Stretching zero-point energy of FCdCl

Consider the 2 bonds of FCdCl, leaving out all other motion: 1 is Cd–F (1.937 Å, a = 1.73 Å⁻¹); 2 is Cd–Cl (2.270 Å, a = 1.43 Å⁻¹). With Δrᵢ a bond's extension and aᵢ its Morse parameter, let xᵢ = aᵢΔrᵢ ∈ ℝ, pᵢ = −i∂/∂xᵢ and yᵢ = 1 − exp(−xᵢ). Wilson's kinetic matrix and B3LYP/def2-TZVPP force constants, rounded and without couplings under 0.4%, give symmetric matrices g and f. In cm⁻¹, H = p·gp + y·fy, with

p·gp = 3.1p₁² + 1.29p₂² − 0.73p₁p₂,
y·fy = 27400y₁² + 27300y₂² − 1100y₁y₂.

Bound its lowest eigenvalue E. All claims are about this model, not about experiment.

Bounds, including any figure marked "at least" or "at most", are rounded outwards (lower ones down, upper ones up); within lower bounds, ε and d·η/2 are rounded up, and the bonds' energies down, while the full N is shrunk slightly. The percentages below come from the printed numbers.

Uncoupled, each bond would be a Morse oscillator with energy √(gᵢᵢfᵢᵢ) − gᵢᵢ/4, in all 290.670 + 187.339 = 478.009. Since |2gᵢⱼpᵢpⱼ| ≤ ε(gᵢᵢpᵢ² + gⱼⱼpⱼ²) for ε = |gᵢⱼ|/√(gᵢᵢgⱼⱼ), and likewise for f, paying for the cross terms leaves the shares (0.817, 0.817) of the gᵢᵢ and (0.979, 0.979) of the fᵢᵢ. So E ≥ 260.01 + 167.56 = 427.57, and with one quantum in bond 2 the next level is at least 761.13.

Completing a square with any vector field F(x) gives p·gp ≥ div F − F·g⁻¹F. Take F = N(y − η) for a matrix N with diagonal d, so that div F = Σdᵢ(1 − yᵢ), and put η = f⁻¹d/2. What remains is a quadratic form, and

E ≥ tr N − d·η/2 whenever f − Nᵀg⁻¹N ⪰ 0.

For N = diag(266.6, 163.3) that matrix has the pivots 3680, 16.8, and E ≥ 429.9 − 0.91. The choice N = √(gf) makes the matrix vanish. Its trace is half the sum of the harmonic frequencies 363.4, 591.7, which before their rounding is at least 477.5828. It has d = (290.85, 186.73) and η = (0.00538, 0.00353), whose unrounded values give d·η/2 ≤ 1.1116. A rounded version that passes the test exactly is N = [290.84, −24.43; −22.43, 186.73], which gives 476.458.

From above, take the product of exp(−bᵢ(1 − mᵢ)xᵢ + bᵢyᵢ), with b = (94.01, 145.5) and means ⟨y⟩ = m = (0.00539, 0.00355). Its energy is 238.44 (kinetic) + 238.43 (variances) + 1.12 (m·fm). Ritz's method multiplies it by polynomials in y. Each distance below is to the best opposite bound, 476.473464 or 476.473471, relative to the anharmonic correction 1.1116.

method | bound | distance | time
N diagonal | ≥ 428.99 | 4270% | 20 ms
N full (4 entries) | ≥ 476.4712 | 0.20% | 2 ms
degree 0 (1 function) | ≤ 478.0 | 137% | 10 ms
degree 2 (6 functions) | ≤ 476.4832 | 0.88% | 20 ms
degree 4 (15 functions) | ≤ 476.473560 | 0.0086% | 10 ms
degree 6 (28 functions) | ≤ 476.473471 | 0.00063% | 10 ms

Temple's inequality, with the variance 0.001597 at degree 6 and the next level's bound 761.13, gives E ≥ 476.473464. That beats the full N. So 476.473464 ≤ E ≤ 476.473471 for FCdCl, and the uncoupled value is too high by at least 1.5.

Relative to the diagonal, bonds 1 and 2 are coupled by −0.183 in g and −0.020 in f, and their y's have correlation −0.080 in the Ritz state. Ignoring it costs at most 48 from below (N diagonal) and at most 1.6 from above (a product).

Gaps and ratios use the printed bounds unless stated. Intermediate decimals and uncertified values are each rounded from full precision. The final lower bound is from Temple's inequality. The rounded N that is printed proves less.